Slowest relaxation of a stirred mixture of 3 species

N particles react by
2A ⇌ A + B, k = 3 forward, 2 back
A + C ⇌ B + C, k = 3 forward, 2 back
A + C ⇌ 2C, k = 2 forward, 4 back
at rates k·nn′/N, or k·n(n − 1)/N for like reactants. Bound the master equation's least nonzero decay rate Δ, over all compositions, as N → ∞.

All bounds are rounded outwards (lower ones down, upper ones up). The percentage width comes from the printed bounds.

Write dp/dt = −Hp/N. Detailed balance holds at A:B:C = 2:3:1, so H is similar to a sum of positive terms hᵢⱼ, one for each pair of particles. Two particles: H = [[6,−2], [−6,2]] on AA,AB; H = [[5,−2,−8], [−3,2,0], [−2,0,8]] on AC,BC,CC; and H = 0 on any other pair. So a pair term has norm 11.

Upper bounds. The fractions obey a′ = −3a² + 2ab − 5ac + 2bc + 4c², b′ = 3a² − 2ab + 3ac − 2bc, c′ = 2ac − 4c². Near an equilibrium, linear observables are eigenfunctions up to an error of order 1/√N, so each nonzero eigenvalue x of the linearized dynamics is at least Δ. Among the species present, its matrix is minus the Jacobian. For absent species it is instead minus the rate matrix of one such particle in that background, which counts as lost when a reaction leaves two of them. For example, by composition A:B:C,
0:1:0 has [[2,0,0], [0,0,0], [0,0,2]], x(x − 2)² = 0, so Δ ≤ 2.
2:3:0 has [[6,−4,0], [−6,4,0], [0,0,4]]/5, x(5x − 4)(x − 2) = 0, so Δ ≤ 4/5.
2:3:1 has [[11,−6,−4], [−9,6,0], [−2,0,4]]/6, x(2x² − 7x + 4) = 0, so Δ ≤ (7 − √17)/4 ≤ 0.7193.

Lower bounds. H² sums products of pair terms that coincide (≥ 0), share one particle (T) or are disjoint (R ≥ 0). If T + tR ≥ κH for n particles and some fixed t, averaging over the n-subsets of N particles gives T + tR(n − 3)/(N − 3) ≥ κH(N − 2)/(n − 2). For large N the left side is at most H², so Δ ≥ κ/(n − 2). For n = 3, κ is the least generalized eigenvalue away from the zero mode. On the classes of connected states on which H acts:
AAA,AAB,ABB: H = [[18,−4,0], [−18,10,−4], [0,−6,4]], T = [[252,−80,16], [−360,116,−24], [108,−36,8]], κ² − 16κ + 4 = 0, κ = 8 − 2√15
AAC,ABC,ACC,BBC,BCC,CCC: H = [[16,−4,−8,0,0,0], [−12,9,0,−4,−8,0], [−4,0,18,0,−4,−24], [0,−3,0,4,0,0], [0,−2,−6,0,12,0], [0,0,−4,0,0,24]], T = [[194,−70,−168,16,64,192], [−210,84,120,−24,−64,0], [−84,20,302,0,−92,−696], [36,−18,0,8,0,0], [48,−16,−138,0,84,72], [16,0,−116,0,8,432]], 20κ⁵ − 871κ⁴ + 11879κ³ − 53542κ² + 30680κ + 9728 = 0, κ = −0.2246
That proves nothing.
For n = 4, t = 1, κ is the least generalized eigenvalue away from the zero mode. On the classes of connected states on which H acts:
AAAA,AAAB,AABB,ABBB: H = [[36,−6,0,0], [−36,24,−8,0], [0,−18,14,−6], [0,0,−6,6]], T + R = [[1224,−312,48,0], [−1872,744,−240,48], [648,−540,264,−72], [0,108,−72,24]], (κ − 16)(κ² − 40κ + 24) = 0, κ = 20 − 2√94
the 10 states connected to AAAC: κ = −0.3618
That proves nothing.

Lower bounds on Δ as n grows. Knabe's version uses only the n-particle gap ε and the pair term's norm, and the other columns are κ/(n − 2):
n | largest matrix | gap ε of H ≥ | Knabe (ε − 11)/(n − 2) | t = 0 | t = 1 | t = 100 | seconds
3 | 6 | 4.653 | none | fails (≈ −0.22) | fails (≈ −0.22) | fails (≈ −0.22) | 0.01
4 | 10 | 5.322 | none | fails (≈ −0.20) | fails (≈ −0.18) | fails (≈ −0.13) | 0.01
5 | 15 | 5.978 | none | fails (≈ −0.17) | fails (≈ −0.15) | fails (≈ −0.057) | 0.01
7 | 28 | 7.113 | none | fails (≈ −0.14) | fails (≈ −0.089) | 0.0510 | 0.02
10 | 55 | 8.244 | none | fails (≈ −0.098) | fails (≈ −0.029) | 0.177 | 0.03
15 | 120 | 9.546 | none | fails (≈ −0.059) | 0.0415 | 0.343 | 0.09
25 | 325 | 12.54 | 0.0669 | fails (≈ −0.021) | 0.140 | 0.559 | 0.7

So 0.559 ≤ Δ ≤ 0.7193, a width of 22% of the upper bound. A worst state (uncertified) at n = 25, t = 100 has mean composition 35:53:12%, against 33:50:17% for the best equilibrium above.